Be³⁺ in a spherical cavity with a harmonic potential and a Robin wall: Temple and Lehmann bounds

In atomic units, H = −½∇² − 4/r + 32r² acts in the 3D continuum region r < 0.5, with ∂ψ/∂r = −ψ at r = 0.5. Enclose E, the lowest level with ℓ = 0. Levels are counted within that sector.

Bounds, including intermediate ones, are rounded outwards (lower ones down, upper ones up). Gaps and percentages come from the printed numbers.

If E < ρ ≤ E₂, the second level, then (H − E)(H − ρ) ≥ 0. That gives Temple's E ≥ ⟨H⟩ − variance/(ρ − ⟨H⟩) whenever ⟨H⟩ < ρ. A polynomial with one node whose local energy Hψ/ψ is proved to exceed 21.8 shows that E₂ does too. Rounding down, take ρ = 21.

Put r = ½x and write the radial function as f(x). On 0 < x < 1,
  Hf = [−2x f″ − 4f′ − (8 − 8x³)f]/x.
The measure is x² dx, and f needs f′(1) = −½f(1). The first three basis functions are
  f₁ = 3 − x,  Hf₁ = −20/x + 8 + 24x² − 8x³
  f₂ = 5x − 3x²,  Hf₂ = −20/x − 4 + 24x + 40x³ − 24x⁴
  f₃ = 7x² − 5x³,  Hf₃ = −84 + 64x + 40x² + 56x⁴ − 40x⁵
i, j | ⟨fᵢ, fⱼ⟩ | ⟨fᵢ, Hfⱼ⟩ | ⟨Hfᵢ, Hfⱼ⟩
1, 1 | 17/10 | −1028/105 | 57392/315
1, 2 | 29/20 | −92/15 | 11944/63
2, 2 | 9/7 | −248/105 | 745168/3465
1, 3 | 131/105 | −181/45 | 12272/77
2, 3 | 191/168 | −94/315 | 33148/165
3, 3 | 37/36 | 7241/3465 | 11568824/45045

Alone, f₁ has ⟨H⟩ = −2056/357 ≈ −5.76 and variance 74.01. Subtracting 74.01/26.76 ≈ 2.77 gives E ≥ −8.53.
The 2×2 secular equation 4893ε² − 69600ε − 852224 = 0 has roots −7.8796 and 22.105 (rounded up), so E ≤ −7.8796. Lehmann's vector, which maximizes the Temple bound, is near
  f = 3f₁ − 2f₂ = 9 − 13x + 6x²,
  Hf = −20/x + 32 − 48x + 72x² − 104x³ + 48x⁴,
with ⟨H⟩ = −5032/639 ≈ −7.8748 and variance 11.91. Subtracting 11.91/28.87 ≈ 0.4125 gives E ≥ −8.288.
The 3×3 secular equation ε³ − 115.888ε² + 1256.07ε + 17772.6 ≈ 0 has roots −7.9378, 21.986 and 101.85 (rounded up), so E ≤ −7.9378. Lehmann's vector is near
  f = 22f₁ − 21f₂ + 4f₃ = 66 − 127x + 91x² − 20x³,
  Hf = −20/x − 76 − 248x + 688x² − 1016x³ + 728x⁴ − 160x⁵,
with ⟨H⟩ ≈ −7.759 and variance 5.597. Subtracting 5.597/28.76 ≈ 0.195 gives E ≥ −7.954.

More polynomials close the gap, which is given relative to Δ = E₂ − E ≈ 29.8:
functions | Ritz upper | Temple with Ritz's vector | Lehmann lower | gap/Δ | seconds
1 | −5.7 | −8.6 | −8.6 | 0.097 | 0.001
2 | −7.87 | −8.29 | −8.29 | 0.014 | 0.002
3 | −7.937 | −7.979 | −7.953 | 5.4e-4 | 0.003
4 | −7.94051 | −7.94101 | −7.94080 | 9.7e-6 | 0.005
6 | −7.94053122 | −7.94053226 | −7.94053173 | 1.7e-8 | 0.008

At ρ = 21, raising the lower bound from −7.953 to −7.94053173 closes 78% of the 3-function gap.

The sector's lowest level of H + gr² is concave in g, with slope ⟨r²⟩. Local-energy bounds put it above −7.83783 at g = 1, above −8.04357 at g = −1 and below −7.94053 at g = 0. The two chords give 0.10270 ≤ ⟨r²⟩ ≤ 0.10304.